9 + 6 unequal charges on the sphere S² with the logarithmic repulsion −ln r

15 classical particles lie on the unit sphere in ℝ³: 9 of kind A with charge q = 1 and 6 of kind B with charge q = 2. A pair at chord distance r has the energy qq′ times −ln r. Enclose the lowest total energy E₀.

Bounds are rounded outwards (lower ones down, upper ones up). Unless stated otherwise, gaps come from the printed bounds, and shares of the gap are rounded so that they add up.

With t = x·y = 1 − r²/2, two unit charges have f(t) = −½ ln(2 − 2t). The zonal polynomials of S² are P₁ = t, P₂ = (3t² − 1)/2, P₃ = (5t³ − 3t)/2, P₄ = (35t⁴ − 30t² + 3)/8, … By the addition theorem, Σ_ij z_i z_j P_k(t_ij) ≥ 0 for any weights z.

First take z = q. Then any h = Σ c_k P_k ≤ f with c₁, c₂, … ≥ 0 gives E₀ ≥ [441c₀ − 33h(1)]/2, as Σq = 21 and Σq² = 33. That is the Delsarte–Yudin problem for M = 147/11 ≈ 13.364 equal particles. If their low multipoles vanished, a particle's partners would have Σ t^j = M⟨t^j⟩ − 1, with the uniform average ⟨t^j⟩, that is −1, 3.4545, −1, 1.6727, −1, 0.9091, … The best h of degree m touches f at the nodes t of their Gauss or Radau rule, with weights w, and proves 16.5 Σ w f. The table uses the unrounded t and w.
m | t (w) | f(t) | lower bound
1 | −0.081 (12.36) | −0.3855 | −78.7
2 | −1 (3.02), 0.216 (9.35) | −0.6931, −0.2249 | −69.21
3 | −0.630 (5.88), 0.416 (6.49) | −0.5908, −0.07746 | −65.57
4 | −1 (1.21), −0.412 (5.81), 0.486 (5.35) | −0.6931, −0.5190, −0.01402 | −64.774
5 | −0.879 (2.18), −0.311 (5.16), 0.503 (5.02) | −0.6620, −0.4820, 0.002801 | −64.655

A single h touches f at the same t for all pairs, whatever their charges. Instead give pairs of the kinds a and b their own h_ab = c_ab + Σ G_k[a, b] P_k ≤ f. If the matrices G_k are positive semidefinite, each multipole term T_k = ½ Σ_ij q_i q_j G_k[a_i, a_j] P_k(t_ij) is nonnegative, and E is a constant plus Σ_pairs qq′(f − h_ab) + Σ T_k. A certificate of degree 4, checked in interval arithmetic, is
h_AA = −0.23105 + 0.657 P₁ + 0.2765 P₂ + 0.1254 P₃ + 0.0438 P₄
h_AB = −0.23686 + 0.6324 P₁ + 0.2455 P₂ + 0.0946 P₃ + 0.0252 P₄
h_BB = −0.24501 + 0.6088 P₁ + 0.218 P₂ + 0.0719 P₃ + 0.0145 P₄
The G_k pass an exact positivity test, with determinants 5.2×10⁻⁵, 6.8×10⁻⁶, 6.7×10⁻⁵, 6.0×10⁻⁸. The constant is qq′c_ab for each pair, less ½q² Σ_k G_k[a, a] for each particle:
E₀ ≥ 36 × (−0.23105) + 108 × (−0.23686) + 60 × (−0.24501) − 4.5 × 1.1027 − 12 × 0.9132 = −64.51983.

Semidefinite programs give the best certificates. The middle columns are the dual optimum's nearest shell with at least 0.05 partners, as t (partners), and are uncertified.
degree | A around A | A around B | B around B | lower bound | seconds
1 | −0.02 (8) | −0.074 (9) | −0.13 (5) | −78.6 | 0.05
2 | 0.304 (6.61) | 0.225 (6.32) | 0.141 (4.08) | −69.10 | 0.08
4 | 0.628 (3.63) | 0.491 (3.49) | 0.346 (2.77) | −64.512 | 0.2
5 | 0.685 (2.58) | 0.511 (3.71) | 0.336 (2.52) | −64.292 | 0.2
6 | 0.677 (2.52) | 0.524 (3.63) | 0.343 (2.41) | −64.2612 | 0.2
10 | 0.673 (2.6) | 0.53 (3.44) | 0.368 (2.29) | −64.2312 | 0.4
18 | 0.674 (2.27) | 0.529 (3.81) | 0.367 (1.99) | −64.2308 | 0.9

The best of 800 numerical descents (point group Cs) has its nearest pairs in these ranges (up to four in a row).
pairs | t (partners) | energy of all such pairs
A around A | 0.73 to 0.65 (2.67), 0.11 to 0.05 (0.89), −0.04 to −0.11 (1.11), −0.28 (0.44) | −9.14657
A around B | 0.57 to 0.39 (3.33), −0.03 to −0.2 (2.67), −0.3 (0.33), −0.37 to −0.42 (0.5) | −33.64537
B around B | 0.42 to 0.34 (2.33), −0.36 (0.33), −0.5 to −0.52 (1.33), −0.71 (0.67) | −21.39229
So −64.2308 ≤ E₀ ≤ −64.1842. Relative to the correlation energy (the 24.78 saved over random positions), the gap is 1.9% with a single h of degree 5, and with matrices 58% at degree 1, 20% at 2, 1.3% at 4, 0.44% at 5, 0.31% at 6, 0.19% at 10 and 0.19% at 18.

From unrounded values, the last gap comes from f − h on AB pairs (25%), T₆ (14%), T₇ (11%), T₅ (9%) and other terms, each no larger (41% in all). In the degree-18 certificate, the top eigenvectors of G₁, G₂, …, times the charges, weight a B 1.9, 1.7, 1.4, 0.98, 0.42 times as much as an A, against the charge ratio 2.